¹⁹F in the d5/2–s1/2 shell model with pairing and quadrupole forces, spin 7/2

¹⁹F is modelled as one proton and two neutrons outside an inert ¹⁶O core, in the finite basis of the orbits 0d5/2 and 1s1/2 at ε = 0 and 0.9 MeV. They interact only through isovector pairing of time-reversed states, with G = 0.5 MeV (so that a J = 0 pair in one orbit gains (j + ½)G), and the force −0.2 MeV·(r₁r₂/b²)² P₂(cos θ₁₂) between distinct nucleons, for oscillator orbitals of length b. Bound E, the lowest of the 6 levels with spin I = 7/2.

After allowing for any numerical error, bounds are rounded outwards (lower ones down, upper ones up). Gaps come from the printed numbers.

Diagonal elements of the interaction V, in MeV:
d5/2–d5/2, J = 0…5: −2.06, −0.37, −0.06, 0.23, 0.28, −0.20
d5/2–s1/2, J = 2, 3: 0.08, −0.40 (T = 0) and −0.08, 0.40 (T = 1)
s1/2–s1/2, J = 0, 1: −0.50, 0
Between J = 0 pairs in d5/2, s1/2, V ≈ [−2.06, −1.56; −1.56, −0.50].

Average over all determinants of protons (d5/2)¹, neutrons (d5/2)². Pair counts times means of the unrounded V, isospin 0 then 1, are (7/6)·(−0.080) + (11/6)·0.012 for d5/2–d5/2. With Σε = 0, this centroid, taken without regard to spin, is −0.07.

H is the sum over 3 pairs of V + (ε₁ + ε₂)/2, whose lowest eigenvalues, with their (J, T), are at least −2.816 (0, 1), −0.526 (1, 0), −0.454 (3, 0) and −0.298 (2, 1). So E ≥ 3·(−2.816) ≥ −8.45.

Minimizing ⟨H⟩ over two-body density matrices that obey necessary conditions gives a lower bound. Coupled to good angular momentum, the matrix has 16 entries, with ⟨I²⟩ = 63/4 (which fixes the spin only on average) and ⟨T²⟩ ≥ 3/4. D, Q and G require ⟨O†O⟩ ≥ 0 for O = aa, a†a† and a†a, and T1 and T2 require ⟨O†O + OO†⟩ ≥ 0 for a†a†a† and a†a†a, in blocks labelled by the rank and isospin of O. Where a row's optimum clearly violates a block not yet imposed, one is named.
conditions | blocks, largest size | E ≥ | gap | violated eigenvalue | time
D | 8, 2 | −5.05 | 152% | G(1, 0): −0.11 | 10 ms
DQ | 16, 2 | −5.05 | 152% | G(1, 0): −0.11 | 20 ms
DG | 20, 3 | −4.46 | 132% | T2(5/2, 1/2): −0.10 | 30 ms
DQG | 28, 3 | −4.46 | 132% | T2(5/2, 1/2): −0.10 | 30 ms
+T1 | 40, 6 | −4.46 | 132% | T2(5/2, 1/2): −0.10 | 50 ms
+T2 | 55, 18 | −3.70 | 107% | – | 90 ms
From above, diagonalization (14 states, 10 ms) gives −0.46. So −3.70 ≤ E ≤ −0.46 MeV, with the lower bound from the +T2 row, whose own certificate isn't printed. Gaps to that upper bound are shares of 3.02 MeV, the depth of V's lowest eigenvalue.

In the trial state, the DQG certificate's squares make up its gap of 4.00 MeV (D 75%, G 25%). Of its 12 G blocks, these matter most. Listed, from unrounded values, are the lowest eigenvalue at the DQ optimum, the MeV lost if the block is dropped, its squares' value in the trial state, and the main transitions in its leading square.
block | eigenvalue | loss | value | transitions
(3, 0) | −0.06 | 0.026 | 0.93 | 71% s1/2→d5/2, 28% d5/2→s1/2
(2, 0) | −0.06 | 0.012 | 0.06 | 70% s1/2→d5/2, 30% d5/2→s1/2

The orbits' occupations (uncertified), and the number of pairs in the fullest J = 0 isotriplet:
optimum | d5/2 | s1/2 | pairs
DQ | 2.56 | 0.44 | 1.72
DQG | 2.66 | 0.34 | 1.50
+T1 | 2.66 | 0.34 | 1.50
+T2 | 2.71 | 0.29 | 1.21
diagonalization | 2.94 | 0.06 | 0

The lowest level of each of these spins, with the same H, has these two lower bounds and upper bound:
I | DQG | +T2 | E ≤
1/2 | −4.95 | −4.77 | −2.68
3/2 | −4.91 | −4.62 | −0.61
5/2 | −4.79 | −4.34 | −3.35
7/2 | −4.46 | −3.70 | −0.46
9/2 | −3.38 | −2.81 | −0.64
11/2 | −1.78 | −1.63 | 0.28
13/2 | 0.11 | 0.11 | 0.13
These figures can't order I = 1/2, 3/2 or 7/2 against I = 5/2. Above the I = 5/2 level, I = 9/2 lies at 0.54 to 3.70, I = 13/2 lies at 3.46 to 4.47 and I = 11/2 lies at 1.72 to 4.62 MeV. A mixture of the I = 5/2 and 13/2 trial states has the same ⟨I²⟩ as I = 7/2 and an energy of at most −2.74, so no further positivity condition could lift that spin's bound above that energy.